Delsarte–Yudin bounds for 8 particles on a circle with the double-Gaussian potential exp(−1.5r²) − 0.5 exp(−4.5r²)

N = 8 classical particles lie on the unit circle in ℝ², and r is the chord between two. The energy E sums exp(−1.5r²) − 0.5 exp(−4.5r²) over all 28 pairs, and E₀ is its minimum. Particles may coincide.

Bounds, including those on the energy's second difference in N, are rounded outwards (lower ones down, upper ones up). Gaps and the slack on the trial come from the printed bounds.

Write exp(−1.5r²) − 0.5 exp(−4.5r²) as f(t), with t = x·y = 1 − r²/2. For a pair at the angle θ put P_k(t) = cos kθ. By the addition theorem, each structure factor S_k = 1 + (1/4) Σ_pairs P_k(t) is a sum of squares. For h = Σ c_k P_k,
E = 32 c₀ − 4 h(1) + Σ_pairs (f − h) + 4 Σ_(k≥1) c_k S_k,
so E₀ ≥ 32 c₀ − 4 h(1) if h ≤ f and c₁, c₂, … ≥ 0. Numerically f = 0.176 + 0.266 P₁ + 0.117 P₂ + 0.0158 P₃ − 0.0210 P₄ − 0.0232 P₅ − 0.0155 P₆ + … The negative P₄ term rules out h = f.

Linear programs find h, and interval arithmetic proves h ≤ f. The dual optimum (uncertified) gives a particle w partners at each contact point t, and its first negative S_k shows the least degree worth trying next.
degree | t (w) with w ≥ 0.01 | f(t) | lower bound | next S_k ≤ −0.002 (k ≤ 30) | seconds
1 | −0.143 (7) | 0.032 | 0.90 | S₂ = −5.7 | 0.05
2 | −1 (2.5), 0.333 (4.5) | 0.002, 0.134 | 2.438 | S₃ = −5.3 | 0.05
3 | −0.898 (2.6), 0.128 (3.6), 1 (0.86) | 0.003, 0.073, 0.5 | 2.7948 | S₆ = −3.1 | 0.04
6 | −1 (1.3), −0.763 (1.4), 0.13 (3.5), 1 (0.87) | 0.002, 0.005, 0.073, 0.5 | 2.8017 | S₇ = −2.4 | 0.05
8 | −0.96 (2.1), −0.45 (0.75), 0.13 (3.3), 1 (0.89) | 0.003, 0.013, 0.073, 0.5 | 2.80814 | S₁₀ = −0.90 | 0.06
11 | −0.962 (2), −0.74 (0.22), −0.396 (0.68), 0.14 (3.2), 1 (0.88) | 0.003, 0.005, 0.015, 0.076, 0.5 | 2.80877 | S₁₂ = −0.48 | 0.07
15 | −0.968 (1.8), −0.873 (0.24), −0.565 (0.27), −0.334 (0.53), 0.134 (3.2), 1 (0.89) | 0.003, 0.004, 0.009, 0.018, 0.074, 0.5 | 2.80894 | S₁₆ = −0.98 | 0.08
20 | −1 (0.07), …, −0.383 (0.61), −0.158 (0.09), 0.13 (3.2), 1 (0.9) | 0.002, …, 0.016, 0.031, 0.073, 0.5 | 2.80900 | S₂₃ = −0.38 | 0.1
30 | −0.993 (0.12), …, −0.28 (0.11), −0.044 (0.05), 0.129 (3.2), 1 (0.9) | 0.003, …, 0.021, 0.044, 0.073, 0.5 | 2.80902 | – | 0.1

The best of 300 descents puts the particles on 4 sites, to within r = 0.02: 4 sites holding 2. Pairs of sites lie at t = −1 (×2), 0 (×4). Its S_k start 0, 0, 0, 8.0, 0, 0. Its verified energy gives 2.80902 ≤ E₀ ≤ 2.81544. Random positions average 4.915, so the correlation energy (the amount that the upper bound saves) is 2.100. Relative to the correlation energy, the gap is 91% at degree 1, 18% at 2, 0.98% at 3, 0.65% at 6, 0.35% at 8, 0.32% at 11, 0.31% at 15, 0.31% at 20 and 0.31% at 30.

A short certificate is exactly
h = 0.150249 + 0.22577 P₁ + 0.09916 P₂ + 0.02203 P₃ + 0.00177 P₆ + 0.00102 P₇,
with h ≤ f proved on 13 subintervals. It has h(1) = 0.499999 against f(1) = 0.5, so E₀ ≥ 2.80797. Its slack on the trial is 0.00747. From unrounded values, the S_k supply under 0.1% of that. The table shares out the rest, assigning the trial's pairs to the nearest local minimum of f − h.
t | P₁, P₂, P₃, P₆, P₇ | f | h | pairs | share of slack
−0.961 | −0.961, 0.847, −0.667, −0.11, 0.381 | 0.002786 | 0.002776 | 8 | 12.8%
−0.451 | −0.451, −0.593, 0.986, 0.945, −0.133 | 0.012867 | 0.012864 | 0 | 0%
0.13 | 0.13, −0.966, −0.381, −0.709, −0.791 | 0.073336 | 0.073330 | 16 | 87.1%
1 | 1, 1, 1, 1, 1 | 0.500000 | 0.499999 | 4 | 0.1%

The same h gives E₀ ≥ 0.0751245N² − 0.2499995N for every N.
N | lower | trial's sites × occupancy | upper
6 | 1.204 | 1×2 + 4×1 | 1.349
7 | 1.931 | 3×2 + 1×1 | 2.079
8 | 2.80797 | 4×2 | 2.81544
9 | 3.835 | 4×2 + 1×1 | 3.952
10 | 5.0124 | 5×2 | 5.0843
With the best bounds for 8, this puts E₀(9) − 2E₀(8) + E₀(7) between 0.13 and 0.42.

Must particles come close? If all pairs have r ≥ r₀, h ≤ f is only needed there, and degree 30 gives E ≥ 2.81085 for r₀ = 0.02 and E ≥ 2.82038 for r₀ = 0.05. The last exceeds the upper bound, so every ground state has a pair with r < 0.05.